Ground state of a quantum tree with five Dirichlet ends

The wires are AB, AD, BE, DF, DG, FH, HI, IO, IO of length 1; BC, AO, FO, HO of length 3. On each, the Hamiltonian is −d²/dx². At an end marked O, ψ = 0. At the vertices A to I, ψ is continuous and its outgoing slopes add up to zero. Bound the lowest level λ₁.

Bounds are rounded outwards (lower ones down, upper ones up), and the tabulated energies are rounded up. Gaps come from the printed bounds.

The total length is 21, and cutting AB, BC, BE or DG would isolate a part from O, so rearrangement onto an interval with one free end gives λ₁ ≥ π²/1764 ≥ 0.00559.

The torsion function w solves −w″ = 1. Its vertex values, named after the vertices, obey Σ(own − neighbour's)/ℓ = Σℓ/2, summed over a vertex's wires, of lengths ℓ:

14A − 6B − 6D = 15
−6A + 14B − 2C − 6E = 15
−2B + 2C = 9
−2A + 6D − 2F − 2G = 3
−2B + 2E = 1
−6D + 14F − 6H = 15
−2D + 2G = 1
−6F + 14H − 6I = 15
−2H + 6I = 3

So (A, B, C, D, E, F, G, H, I) = (948, 1227, 1506, 830, 1258, 588, 861, 387, 160)/62.

wire | ℓ | w, with x from the first end | maximum | ∫w | ∫w²
AB | 1 | 474/31 + 5x − x²/2 | 19.79 at B | 17.6237 | 312.282
AD | 1 | 474/31 − 87x/62 − x²/2 | 474/31 at A | 14.4220 | 208.299
BC | 3 | 1227/62 + 3x − x²/2 | 753/31 at C | 68.3710 | 1563.596
BE | 1 | 1227/62 + x − x²/2 | 629/31 at E | 20.1237 | 404.984
DF | 1 | 415/31 − 211x/62 − x²/2 | 415/31 at D | 11.5188 | 133.954
DG | 1 | 415/31 + x − x²/2 | 13.89 at G | 13.7204 | 188.272
FH | 1 | 294/31 − 85x/31 − x²/2 | 294/31 at F | 7.9462 | 64.020
HI | 1 | 387/62 − 98x/31 − x²/2 | 6.242 at H | 4.4946 | 21.320
AO | 3 | 474/31 − 223x/62 − x²/2 | 474/31 at A | 25.1855 | 270.222
FO | 3 | 294/31 − 103x/62 − x²/2 | 294/31 at F | 16.4758 | 113.308
HO | 3 | 387/62 − 18x/31 − x²/2 | 6.242 at H | 360/31 | 55.031
IO | 1 | 80/31 − 129x/62 − x²/2 | 80/31 at I | 1.3737 | 2.443
IO | 1 | 80/31 − 129x/62 − x²/2 | 80/31 at I | 1.3737 | 2.443

For a positive function, the least value of −w″/w is a lower bound (Barta), so λ₁ ≥ 1/max w ≥ 0.04116. As a trial state, w gives λ₁ ≤ ∫w/∫w² ≈ 214.242/3340.17, at most 0.06415.

A bound on λ₂ comes from the trace of the Green function. Between vertices it is the inverse R of the conductance matrix, and 279R has the lower triangle

A: 432
B: 432 711
C: 432 711 1548
D: 297 297 297 396
E: 432 711 711 297 990
F: 162 162 162 216 162 270
G: 297 297 297 396 297 216 675
H: 81 81 81 108 81 135 108 207
I: 27 27 27 36 27 45 36 69 116

Setting ψ = 0 at all vertices lowers no level, and reduces Σ1/λₙ by T = Σℓ(Rᵤᵤ + Rᵤᵥ + Rᵥᵥ)/3 = (1575 + 1125 + 8910 + 2412 + 882 + 1467 + 612 + 392 + 1296 + 810 + 621 + 116 + 116)/837 = 6778/279. It leaves the lowest levels π²/9 and π²/9. So 1/λ₁ ≤ T + 9/π², or λ₁ ≥ 0.03967, and 1/λ₂ ≤ T + 18/π² − 1/0.06415, or λ₂ ≥ 0.0949.

The energy of w is 214.242/3340.17 ≈ 0.06414, and its variance is 21/3340.17 − 0.06414² ≈ 0.002173. Temple's bound is 0.06414 − 0.002173/(0.0949 − 0.06414), which leaves nothing. Each further step solves −v″ = w and replaces w by v. The table gives its energy and variance, and Temple's bound both with λ₂ ≥ 0.0949 and with λ₂ ≥ 0.256, which an exact count of levels proves.

step | upper | variance | lower, with 0.0949 | with 0.256 | smaller gap/upper | time so far
1 | 0.064141 | 0.002173 | no bound | 0.05281 | 18% | <1 ms
2 | 0.059017 | 5.05×10⁻⁵ | 0.05760 | 0.05876 | 0.44% | 2 ms
3 | 0.0587883 | 2.46×10⁻⁶ | 0.058720 | 0.058775 | 0.023% | 4 ms
4 | 0.058776605 | 1.27×10⁻⁷ | 0.05877308 | 0.05877596 | 0.0011% | 6 ms